The lowest σ level of CB¹⁰⁺ at R = 0.13, by local energies

In atomic units and in the 3D continuum, one electron has h = −∇²/2 − 6/r₁ − 5/r₂, with the two centres fixed 0.13 apart. Bound its lowest energy E.

Final and intermediate bounds are rounded outwards (lower ones down, upper ones up), with their coefficients and those of P rounded in the safe direction. Gaps come from the printed bounds.

1. The united atom. Giving the centres 6/11 and 5/11 of the kinetic energy makes h an average of two atoms of charge 11: E ≥ −11²/2 = −60.5.

2. Separation. Put ξ = (r₁ + r₂)/0.13, η = (r₂ − r₁)/0.13, x = (1 − η)/2 and ψ = (ξ + c)^σ·e^(βη − pξ)P(x), with σ = 1.43/(2p) − 1. Then hψ/ψ + 2p²/0.13² = (GP/P − f)/(2r₁r₂), where y = 1/(ξ + c),
f = σ[2pc + σ + 1 − 2(p(c² − 1) + cσ)y + (σ − 1)(c² − 1)y²] and GP = x(1 − x)(4(p² − β²)P + 4βP′ − P″) + (1 − 2x)((2β − 0.13)P − P′).
By Barta's inequality, P > 0 and GP ≥ P·max f prove that h is at least −2p²/R², with R the distance between the centres. P comes from the power series, and a polynomial is nonnegative on [0, 1] if its coefficients' running sums are.
At p = 0.649, σ = 1.43/1.298 − 1 ≈ 0.10169, and c = 0.94 gives f ≤ 0.2362 − 0.0040y + 0.0107y² ≤ 0.2370 for 0 < y ≤ 1/1.94.
With β = 0.1, P = 1 − 0.17x + 0.28x² has GP − 0.2370P = 0.003 + 0.005194x + 0.02461932x² + 0.4769618x³ − 0.46054512x⁴, with running sums 0.003, 0.008194, 0.03281332, 0.50977512, 0.04923.
So E ≥ −2·0.649²/0.13² ≥ −49.8463.
At p = 0.6411, σ = 1.43/1.2822 − 1 ≈ 0.11527, and c = 0.936 gives f ≤ 0.26690 − 0.00656y + 0.01264y² ≤ 0.2669 for 0 < y ≤ 1/1.936.
With β = 0.1, P = 1 − 0.1969x + 0.2575x² − 0.0126x³ + 0.0202x⁴ has GP − 0.2669P = 0.00024645x + 0.000152556204x² − 0.000214719904x³ + 0.015976269516x⁴ + 0.017464408352x⁵ − 0.032401544168x⁶, with running sums 0, 0.00024645, 0.000399006204, 0.0001842863, 0.016160555816, 0.033624964168, 0.00122342.
So E ≥ −2·0.6411²/0.13² ≥ −48.6402.

3. A trial state. Take e^(−0.61ξ)Y with Y = 1 + 0.07η + 0.07η². The volume element is (ξ² − η²)dξ dη. So for charges Z₁ and Z₂ and a decay rate w in ξ, ⟨h⟩ = 2⟨w²(ξ² − 1) + (1 − η²)Y′²/Y² − R(Z₁ + Z₂)ξ − R(Z₁ − Z₂)η⟩/(R²⟨ξ² − η²⟩), with separate averages over ξ and η. The weight e^(−1.22ξ) on ξ > 1 gives ⟨ξ⟩ = 111/61 and ⟨ξ²⟩ = 14821/3721. Also
Y² = 1 + 0.14η + 0.1449η² + 0.0098η³ + 0.0049η⁴ and (1 − η²)Y′² = 0.0049 + 0.0196η + 0.0147η² − 0.0196η³ − 0.0196η⁴.
The weight Y² has mean 1.04928 on |η| < 1, and gives ⟨η⟩ = 3647/78696, ⟨η²⟩ = 13613/39348 and ⟨(1 − η²)Y′²/Y²⟩ = 49/8744. So
⟨h⟩ ≈ 2(0.61²·2.983069 + 0.005603843 − 1.43·1.819672 − 0.13·0.04634289)/(0.13²(3.983069 − 0.3459642)), and ⟨h⟩ ≤ −48.5642.

Result: −48.6402 ≤ E ≤ −48.5642. Relative to the trial state's total binding, 48.5642, the gaps are 24.6% (united atom), 2.6% (P of degree 2) and 0.16% (P of degree 4). Numerical separation gives −48.5741 (uncertified), 0.0661 above the lower bound and 0.0099 below the upper. At p = 0.6411, the best functions of ξ and η would have max f ≈ 0.266346 and min GP/P ≈ 0.268387 (uncertified), where the proof has 0.2669 for both.
With the centres' own energy 30/0.13, the total lies between 182.1290 and 182.2051, at least 200.129 above the separated limit −18.

Second case. One electron has h = −∇²/2 − 6/r₁ − 5/r₂, with the two centres fixed 0.23 apart.

1. The united atom. As in the last case.

2. Separation. Put ξ = (r₁ + r₂)/0.23, η = (r₂ − r₁)/0.23, x = (1 − η)/2 and ψ = (ξ + c)^σ·e^(βη − pξ)P(x), with σ = 2.53/(2p) − 1. Then hψ/ψ + 2p²/0.23² = (GP/P − f)/(2r₁r₂), where y = 1/(ξ + c),
f = σ[2pc + σ + 1 − 2(p(c² − 1) + cσ)y + (σ − 1)(c² − 1)y²] and GP = x(1 − x)(4(p² − β²)P + 4βP′ − P″) + (1 − 2x)((2β − 0.23)P − P′).
At p = 1.1, σ = 2.53/2.2 − 1 = 0.15, and c = 0.9 gives f ≤ 0.470 + 0.023y + 0.025y² ≤ 0.490 for 0 < y ≤ 1/1.9.
With β = 0.3, P = 1 − 0.2x + 0.8x² has GP − 0.490P = 0.08 − 0.076x + 1.636x² + 1.968x³ − 3.584x⁴, with running sums 0.08, 0.004, 1.64, 3.608, 0.024.
So E ≥ −2·1.1²/0.23² = −24200/529 ≥ −45.7467.
At p = 1.04, σ = 2.53/2.08 − 1 ≈ 0.21635, and c = 0.917 gives f ≤ 0.6759 − 0.0142y + 0.0270y² ≤ 0.6759 for 0 < y ≤ 1/1.917.
With β = 0.2, P = 1 − 0.506x + 0.666x² − 0.108x³ + 0.13x⁴ has GP − 0.6759P = 0.0001 + 0.0015854x − 0.0010878x² + 0.010418x³ + 0.0213594x⁴ + 0.5314032x⁵ − 0.541632x⁶, with running sums 0.0001, 0.0016854, 0.0005976, 0.0110156, 0.032375, 0.5637782, 0.0221462.
So E ≥ −2·1.04²/0.23² = −21632/529 ≥ −40.8923.
At p = 1.0369, σ = 2.53/2.0738 − 1 ≈ 0.21998, and c = 0.915 gives f ≤ 0.68580 − 0.01430y + 0.02794y² ≤ 0.68596 for 0 < y ≤ 1/1.915.
With β = 0.2, P = 1 − 0.516x + 0.6555x² − 0.1162x³ + 0.1228x⁴ − 0.0036x⁵ + 0.012x⁶ has GP − 0.68596P = 0.00004 + 0.0000818x + 0.00040821696x² + 0.00097185646x³ − 0.001348745748x⁴ + 0.00235995516x⁵ + 0.047654769984x⁶ + 0.002914084464x⁷ − 0.04968775728x⁸, with running sums 0.00004, 0.0001218, 0.00053001696, 0.00150187342, 0.000153127672, 0.002513082832, 0.050167852816, 0.05308193728, 0.00339418.
So E ≥ −2·1.0369²/0.23² ≥ −40.6489.

3. A trial state. Take e^(−0.96ξ)Y with Y = 1 + 0.15η + 0.2η². The weight e^(−1.92ξ) on ξ > 1 gives ⟨ξ⟩ = 73/48 and ⟨ξ²⟩ = 2977/1152. Also
Y² = 1 + 0.3η + 0.4225η² + 0.06η³ + 0.04η⁴ and (1 − η²)Y′² = 0.0225 + 0.12η + 0.1375η² − 0.12η³ − 0.16η⁴.
The weight Y² has mean 6893/6000 on |η| < 1, and gives ⟨η⟩ = 672/6893, ⟨η²⟩ = 17789/48251 and ⟨(1 − η²)Y′²/Y²⟩ = 218/6893. So
⟨h⟩ ≈ 2(0.96²·1.584201 + 0.03162629 − 2.53·1.520833 − 0.23·0.09749021)/(0.23²(2.584201 − 0.3686763)), and ⟨h⟩ ≤ −40.5883.

Result: −40.6489 ≤ E ≤ −40.5883. Relative to the trial state's total binding, 40.5883, the gaps are 49.1% (united atom), 12.7% (P of degree 2), 0.75% (P of degree 4) and 0.15% (P of degree 6). Numerical separation gives −40.5979 (uncertified). At p = 1.0369, the best functions of ξ and η would have max f ≈ 0.684907 and min GP/P ≈ 0.687889 (uncertified), where the proof has 0.68596 for both.
With the centres' own energy 30/0.23, the total lies between 89.7858 and 89.8465, at least 107.7858 above the separated limit −18.